A wire network of five cells at flux 1/3 per square

· 1 2
3 4 5
3 3 ·

Equal digits mark the unit squares of one cell, and thin wires follow the cells' outlines. With f = 1/3 flux quanta per square, bound the lowest eigenvalue λ of (−i d/ds − a)², where a is the vector potential along a wire and junctions are Kirchhoff. In a superconductor, λ sets the Little–Parks shift of Tc.

Bounds are rounded outwards (lower ones down, upper ones up). Percentages come from the printed bounds.

From the picture's lower left corner, the junctions are at A(2, 3), B(1, 2), C(2, 2), D(3, 2), E(2, 1). A ring of length P whose flux is δ from an integer costs at least (2πδ/P)². Share out each wire's kinetic energy among rings:

cells enclosed | wires | P | flux | level | share | share×level ≥
2 | AC AD CD | 4 | 1/3 | π²/36 | 1/4 | 0.0685
1, 4 | AB AC BE CE | 6 | 2/3 | π²/81 | 1/4 | 0.0304
3, 4 | BC BE′ CE | 8 | 4/3 | π²/144 | 3/4 | 0.0514
3, 4, 5 | BC BE′ CD DE | 10 | 5/3 | π²/225 | 1/4 | 0.0109
1, 2, 4, 5 | AB AD BE DE | 8 | 4/3 | π²/144 | 3/4 | 0.0514

No wire's shares may exceed 1 in all, and each wire collects share×level from every ring through it. The phase θ is for later.

wire | cells beside it | ℓ | θ = 2πf∫x dy | share used | cost per probability
AB | 1 | 2 | −2π/3 | 1 | 0.0304 + 0.0514 = 0.0818
AC | 1, 2 | 1 | −4π/3 | 1/2 | 0.0685 + 0.0304 = 0.0989
AD | 2 | 2 | −2π | 1 | 0.0685 + 0.0514 = 0.1199
BC | 1, 4 | 1 | 0 | 1 | 0.0514 + 0.0109 = 0.0623
BE | 3, 4 | 2 | −2π/3 | 1 | 0.0304 + 0.0514 = 0.0818
BE′ | 3 | 6 | 4π/3 | 1 | 0.0514 + 0.0109 = 0.0623
CD | 2, 5 | 1 | 0 | 1/2 | 0.0685 + 0.0109 = 0.0794
CE | 4, 5 | 1 | −4π/3 | 1 | 0.0304 + 0.0514 = 0.0818
DE | 5 | 2 | −2π | 1 | 0.0109 + 0.0514 = 0.0623

The cheapest wire bounds the whole, so λ ≥ 0.0623, set by BC, BE′ and DE. From above, London's trial state has constant modulus. If its phase winds (0, 0, 1, 0, 1) times around the cells, its loop currents 2πj obey Kirchhoff's equations, with lengths as resistances and winding − flux as the source:

4j₁ − j₂ − j₄ = −1/3
−j₁ + 4j₂ − j₅ = −1/3
8j₃ − 2j₄ = 1 − 1
−j₁ − 2j₃ + 4j₄ − j₅ = −1/3
−j₂ − j₄ + 4j₅ = 1 − 1/3

Thus j = (−127, −84, −24, −96, 119)/984, and Σj×(right side) = 545/2952. Times 4π², over the total length 18, this gives λ ≤ 0.4050. The windings (0, 0, 1, 1, 0) give the next-lowest value, 0.4161.

Solving on each wire gives an exact count. The levels below k² number Σ⌊kℓ/π⌋ plus the negative pivots of the Hermitian matrix with diagonal Σ cot kℓ and off-diagonals −Σexp(iθ)/sin kℓ.

Here every kℓ is below π, so only the pivots count.

k | pivots, A to E | count
0.3938 | 4.40, 2.93, 6.27, 3.25, 0.00072 | 0
0.3939 | 4.40, 2.93, 6.27, 3.25, −0.0056 | 1

The count gives 0.155078 ≤ λ ≤ 0.155158. The rings reach 40% of that upper bound, and London's exceeds it by 161%.

The three methods at this and other fields:

flux f | rings' bound, best shares | λ | London's bound | windings
1/12 | 0.0448 | 0.0644 to 0.0645 | 0.0662 | (0, 0, 0, 0, 0)
1/6 | 0.111 | 0.142 to 0.143 | 0.158 | (0, 0, 1, 0, 0)
1/4 | 0.0685 | 0.143 to 0.144 | 0.275 | (0, 0, 1, 0, 0)
1/3 | 0.0657 | 0.155078 to 0.155158 | 0.405 | (0, 0, 1, 0, 1)
5/12 | 0.0685 | 0.171 to 0.172 | 0.397 | (0, 1, 1, 1, 0)
1/2 | 0.154 | 0.191 to 0.192 | 0.402 | (0, 1, 1, 1, 0)